Three bosons in a tilted box with a barrier, in one dimension

Three bosons (ħ = m = 1) move in the continuum between hard walls at x = ±6, in the potential v(x) = 0.5x + χ[0.25, 0.75], where χ is 1 on its interval and 0 elsewhere. They have the Rydberg-dressed repulsion w(r) = 2/[1 + (r/2)⁶]. E is the lowest level, and E′ the second level.

Bounds, including those on one-particle levels, are rounded outwards (lower ones down, upper ones up). Gaps come from the printed numbers.

The lowest one-particle levels are:
orbital | free wavenumber | energy to first order in v | certified at least
1 | (1/12)π | 0.034 + 0.082 | −1.831
2 | (1/6)π | 0.137 + 0.006 | −0.956
3 | (1/4)π | 0.308 + 0.070 | −0.230
4 | (1/3)π | 0.548 + 0.022 | 0.474
5 | (5/12)π | 0.857 + 0.052 | 1.094
Dropping w gives E ≥ −3 × 1.831 = −5.493.

A preliminary trial state gives E ≤ −1.62. Bazley's inequality w ≥ P[P(w + c)⁻¹P]⁻¹P − c holds for any projection P and shift c > 0. If P keeps the orbital products with energy under the cutoff −1.62 + 3c, all others stay at or above −1.62, and a finite matrix gives the bound. Projected singly, the pairs in the orbitals (1,1,1), even or odd under exchange, would trade means for harmonic means:
pair | number | ⟨w⟩ | 1/⟨1/(w + 0.05)⟩ − 0.05
(1,1) even | 3 | 1.866 | 1.655
First order is about −5.493 + 3 × 1.866 ≈ 0.105. The cutoff −1.47 keeps 15 states and gives −1.703. The best trial state's main configurations in the first eight orbitals have these uncertified weights.
orbitals | energy | in that matrix's lowest state | in the best trial state
(1,1,3) | −2 × 1.831 − 0.230 = −3.892 | 0.5791 | 0.5609
(1,1,2) | −2 × 1.831 − 0.956 = −4.618 | 0.1905 | 0.1895
(1,1,4) | −2 × 1.831 + 0.474 = −3.188 | 0.1431 | 0.1554
(1,1,1) | −3 × 1.831 = −5.493 | 0.0383 | 0.0379
(1,2,2) | −1.831 − 2 × 0.956 = −3.743 | 0.0324 | 0.0283
(1,3,3) | −1.831 − 2 × 0.230 = −2.291 | 0.0008 | 0.0089
(1,2,5) | −1.831 − 0.956 + 1.094 = −1.693 | 0.0025 | 0.0041
all others | – | 0.0133 | 0.0150

Rayleigh–Ritz gives upper bounds, and gaps are relative to w's effect, 3.87.
c | cutoff | states | lower | upper | gap | time
0.05 | −1.47 | 15 | −1.703 | −1.608 | 2.5% | 30 ms
0.7 | 0.48 | 40 | −1.632 | −1.618 | 0.36% | 30 ms
1.5 | 2.88 | 100 | −1.6245 | −1.6206 | 0.10% | 50 ms
3 | 7.38 | 304 | −1.62222 | −1.62166 | 0.014% | 90 ms
7 | 19.38 | 1217 | −1.621846 | −1.621808 | 0.00098% | 0.80 s
At the fixed cutoff 7.38, c = 0.15 gives −1.62391, c = 1.5 gives −1.62255, c = 3 gives −1.62222 and c = 3.3 gives only the omitted states' 7.38 − 3 × 3.3 = −2.52. Altogether −1.621846 ≤ E ≤ −1.621808.

The same method encloses the other states.
state | bound without w | main orbitals and weight | lower | upper | minus E
second level | −4.618 | (1,1,5), 28% | −0.996185 | −0.996135 | [0.625623, 0.625711]
third level | −3.892 | (1,1,4), 20% | −0.666707 | −0.666662 | [0.955101, 0.955184]

Other repulsions give:
w | E | E′ − E
0.2/[1 + (r/2)⁶] | [−4.93685, −4.93684] | [0.79807, 0.79809]
0.5/[1 + (r/2)⁶] | [−4.12569, −4.12565] | [0.62025, 0.62032]
1/[1 + (r/2)⁶] | [−2.96739, −2.96733] | [0.40674, 0.40688]
3/[1 + (r/2)⁶] | [−0.5655, −0.5640] | [0.1831, 0.1858]